Random springs in a harmonic bcc lattice: the zero-point energy

Atoms of mass 1 (A) and 1/2 (B) on an infinite bcc lattice with A atoms at the corners of cubes and B atoms at their centres move in three dimensions. A spring along the unit vector d costs ½K(d·(x_i − x_j))², with K = 1 to first neighbours (4 springs per atom). Independently, with probability 2/3, each spring has its stiffness multiplied by 3.
Bound the quantum ground-state energy per atom, e, with ħ = 1.

Bounds and ranges, including those in percent, are rounded outwards (lower ends down, upper ends up). Gaps and other percentages come from the printed bounds.

Let ξ = 1 or 3 be the factor on a spring's stiffness, so that ξ_k = ⟨ξᵏ⟩ = 7/3, 19/3, 55/3, 163/3. With D the force-constant matrix in mass-weighted coordinates, e = ½ tr √D per atom. This is 2.7666 to 2.7703 if every ξ = 1, and 4.7920 to 4.7982 if every ξ = 3. It is jointly concave in the ξ's and, as a trace norm, jointly convex in their square roots. By Jensen's inequality, the uniform crystal with ξ = 7/3 gives e ≤ 4.232, and that with ξ = 2.214 ≤ ⟨√ξ⟩² gives e ≥ 4.116. The latter is also the energy of two pure domains, up to rounding.

At most μ₀ = 3 modes per atom can have ω > 0. The moments μ_k = tr Dᵏ per atom are sums over closed walks on the springs. Staying on one has the weight K(1/m_i + 1/m_j), and stepping to another at the same atom ±K/m times the cosine of their angle. Using one spring j times brings a factor ξ_j:
μ₁ = 12ξ₁ = 28
μ₂ = 36ξ₂ + (100/3)ξ₁² = 11056/27
μ₃ = 108ξ₃ + 300ξ₁ξ₂ + 40ξ₁³ = 186880/27
μ₄ = 324ξ₄ + 1200ξ₁ξ₃ + (18172/27)ξ₂² + (24016/27)ξ₁²ξ₂ − (1640/27)ξ₁⁴ ≈ 124803.8

Now 2e sums ω over the modes, and μ_k sums ω²ᵏ. By Hölder's inequality, e ≤ ½√(μ₀μ₁) ≤ 4.583 and e ≥ ½√(μ₁³/μ₂) ≥ 3.660. Polynomials that are nonnegative for ω ≥ 0 and have no odd power beyond ω, summed over the modes, do better:
(ω − 2)²(ω − 4)²(ω² + 12ω + 44) = ω⁶ − 48ω⁴ + 1200ω² − 3456ω + 2816 ≥ 0, so 6912e ≤ 2816μ₀ + 1200μ₁ − 48μ₂ + μ₃, or e ≤ 4.242.
ω(ω − 3)²(ω − 4)²(61ω³ + 854ω² + 4309ω + 8232) = 61ω⁸ − 3194ω⁶ + 64621ω⁴ − 762480ω² + 1185408ω ≥ 0, so 2370816e ≥ 762480μ₁ − 64621μ₂ + 3194μ₃ − 61μ₄, or e ≥ 3.957.

Such polynomials with n double roots need the moments up to μ_2n, and the best roots are Gauss nodes. The moments are exact, from an expansion in the fluctuations of ξ with the listed number of terms.
n | μ_2n/μ_(2n−1) | terms | e ≥ | e ≤ | gap/upper bound | seconds from n − 1 to n
2 | 18.0 | 8106 | 3.990 | 4.236 | 5.8% | 0.02
3 | 19.2 | 138234 | 4.088 | 4.190 | 2.4% | 0.4
4 | 19.9 | 2324466 | 4.120 | 4.175 | 1.3% | 8
In all, 4.120 ≤ e ≤ 4.175.

The random mixture lies at most 1.5% above two pure domains. At other probabilities, with n = 3 or the domains for the lower bound:
probability | μ₁ | μ₂ | e ≥ | e ≤ | excess over domains
0.1 | 14.4 | 112.8 | 2.969 (domains) | 3.014 | at most 1.6%
0.25 | 18 | 183 | 3.272 (domains) | 3.339 | at most 2.1%
0.5 | 24 | 940/3 | 3.779 (domains) | 3.858 | at most 2.1%
0.75 | 30 | 1381/3 | 4.285 (domains) | 4.352 | at most 1.6%
0.9 | 33.6 | 8348/15 | 4.589 (domains) | 4.637 | at most 1.1%